Cluster expansion of a lattice gas on the 1/5-depleted square lattice: how to share the energy among clusters

The infinite 1/5-depleted square lattice consists of the integer points (x, y) with x + 2y not divisible by 5, with metric R² = x² + y². Each site has an occupation n = 0 or 1, and H = Σ V nᵢnⱼ + Σ W nᵢnⱼnₖ − Σ μ nᵢ, counting each pair once, with couplings labelled by symmetry class. W₁ acts on every image of the right triangle (1,0), (0,1), (1,1) (1 per site). W₂ acts on every image of the right triangle (1,0), (2,0), (1,1) (1 per site).

class | R² | example | pairs per site
1 | 1 | (1,0) to (2,0) | 1
1′ | 1 | (0,1) to (1,1) | 1/2
2 | 2 | (1,0) to (0,1), ends share no class-1 neighbours | 1

Bound the ground-state energy per site, E₀, for (V₁, V₁′, V₂, W₁, W₂, μ) = (4, 1, 1, −1, 1, 9), (4, 3, 1, −1, 1, 12) and (6, 2, 1, 1, 1, 18).

With spatial averages θ = ⟨n⟩, P = ⟨nᵢnⱼ⟩ and T = ⟨nᵢnⱼnₖ⟩, the energy per site is E = V₁P₁ + (1/2)V₁′P₁′ + V₂P₂ + W₁T₁ + W₂T₂ − μθ. If a cluster's energy ε averages to E over its symmetry images, then E₀ ≥ min ε. Equal shares divide each coefficient by the number of such terms in the cluster. Optimized shares, from a linear program, move weight between terms that are congruent under the lattice's symmetries. Consistent marginals also allow differences of congruent products that are not in H, which average to zero too. Every bound is checked exactly on all states. The clusters need not be nested, and a site's letter also stands for its value.

sites | cluster | terms in θ, P₁, P₁′, P₂, T₁, T₂ | states up to symmetry
4 | a (1,0), b (0,1), c (1,1), d (2,1) | 4, 2, 1, 1, 1, 1 | 16
8 | a (1,−1), b (1,0), c (2,0), d (3,0), e (0,1), f (1,1), g (2,1), k (2,2) | 8, 4, 4, 4, 4, 4 | 70
12 | a (0,−2), b (−1,−1), c (0,−1), d (1,−1), e (−2,0), f (−1,0), g (1,0), k (2,0), l (−1,1), m (0,1), o (1,1), p (0,2) | 12, 8, 4, 8, 8, 4 | 1044

The 4-site cluster can be checked by hand. The table below lists its states up to symmetry, with their sums of the terms in θ, P₁, P₁′, P₂, T₁, T₂, and their energies.
For (4, 1, 1, −1, 1, 9), equal shares for (θ, P₁, P₁′, P₂, T₁, T₂) are (−9/4, 2, 1/2, 1, −1, 1), which gives ε₁ ≥ −23/4. Adding (1/12)d − (17/12)c + (5/4)b + (1/12)a, which averages to 0, gives ε₁′ ≥ −13/3.
For (4, 3, 1, −1, 1, 12), equal shares are (−3, 2, 3/2, 1, −1, 1), which gives ε₂ ≥ −8. Adding (1/3)d − (13/6)c + (3/2)b + (1/3)a, which averages to 0, gives ε₂′ ≥ −35/6.
For (6, 2, 1, 1, 1, 18), equal shares are (−9/2, 3, 1, 1, 1, 1), which gives ε₃ ≥ −25/2. Adding (3/2)d − (19/6)c + (11/6)b − (1/6)a, which averages to 0, gives ε₃′ ≥ −28/3.

abcd | sums of its terms | 4ε₁ | 6ε₁′ | 2ε₂ | 6ε₂′ | 2ε₃ | 3ε₃′
0000 | 0, 0, 0, 0, 0, 0 | 0 | 0 | 0 | 0 | 0 | 0
0001 | 1, 0, 0, 0, 0, 0 | −9 | −13 | −6 | −16 | −9 | −9
0010 | 1, 0, 0, 0, 0, 0 | −9 | −22 | −6 | −31 | −9 | −23
0011 | 2, 1, 0, 0, 0, 0 | −10 | −23 | −8 | −35 | −12 | −23
0100 | 1, 0, 0, 0, 0, 0 | −9 | −6 | −6 | −9 | −9 | −8
0101 | 2, 0, 0, 0, 0, 0 | −18 | −19 | −12 | −25 | −18 | −17
0110 | 2, 0, 1, 0, 0, 0 | −16 | −25 | −9 | −31 | −16 | −28
0111 | 3, 1, 1, 0, 0, 0 | −17 | −26 | −11 | −35 | −19 | −28
1000 | 1, 0, 0, 0, 0, 0 | −9 | −13 | −6 | −16 | −9 | −14
1001 | 2, 0, 0, 0, 0, 0 | −18 | −26 | −12 | −32 | −18 | −23
1010 | 2, 1, 0, 0, 0, 0 | −10 | −23 | −8 | −35 | −12 | −28
1011 | 3, 2, 0, 0, 0, 1 | −7 | −18 | −8 | −33 | −13 | −25
1100 | 2, 0, 0, 1, 0, 0 | −14 | −13 | −10 | −19 | −16 | −19
1101 | 3, 0, 0, 1, 0, 0 | −23 | −26 | −16 | −35 | −25 | −28
1110 | 3, 1, 1, 1, 1, 0 | −17 | −26 | −11 | −35 | −15 | −27
1111 | 4, 2, 1, 1, 1, 1 | −14 | −21 | −11 | −33 | −16 | −24

For (4, 1, 1, −1, 1, 9), take particles only where 2x − y ≡ 1, 4 mod 5 (4-site cell). Its moments (θ, P₁, P₁′, P₂, T₁, T₂) are (1/2, 0, 1/2, 0, 0, 0), so E₀ ≤ −17/4. The table gives a lowest state of each cluster under equal shares, and its lower bounds. Gaps, in brackets, are relative to the ordering energy (a uniformly random configuration’s energy minus this one’s), −25/8 + 17/4 = 9/8. Consistent marginals gain nothing over optimized shares on these clusters.

sites | lowest state | equal | optimized
4 | 1101 | −23/4 (133%) | −13/3 (7.4%)
8 | 10111101 | −6 (156%) | −17/4
12 | 110110011011 | −11/2 (111%) | −13/3 (7.4%)

So E₀ = −17/4. On 4 sites equal shares pick 1101, which, averaged over the cluster's symmetries, gives ⟨c⟩ = 0 but ⟨d⟩ = 1, although these are congruent.

For (4, 3, 1, −1, 1, 12), take vacancies only where 2x − y ≡ 3 mod 5 (4-site cell). Its moments are (3/4, 1/2, 1/2, 1/2, 1/4, 1/4), so E₀ ≤ −23/4. Gaps, in brackets, are relative to the ordering energy, −35/8 + 23/4 = 11/8. Consistent marginals gain nothing over optimized shares on these clusters.

sites | lowest state | equal | optimized
4 | 1101 | −8 (164%) | −35/6 (6.1%)
8 | 10111101 | −31/4 (145%) | −23/4
12 | 110110011011 | −15/2 (127%) | −35/6 (6.1%)

So E₀ = −23/4.

For (6, 2, 1, 1, 1, 18), take vacancies only where 2x − y ≡ 1, 4, 8, 12 mod 15 (12-site cell). Its moments are (2/3, 1/3, 1/3, 1/3, 0, 1/6), so E₀ ≤ −55/6. Gaps, in brackets, are relative to the ordering energy, −27/4 + 55/6 = 29/12. Consistent marginals gain nothing over optimized shares on these clusters.

sites | lowest state | equal | optimized
4 | 1101 | −25/2 (138%) | −28/3 (6.9%)
8 | 10111101 | −25/2 (138%) | −55/6
12 | 110110011011 | −23/2 (97%) | −28/3 (6.9%)

So E₀ = −55/6.

The linear programs for the two largest clusters took 0.06 s on 8 sites and 0.3 s on 12 sites.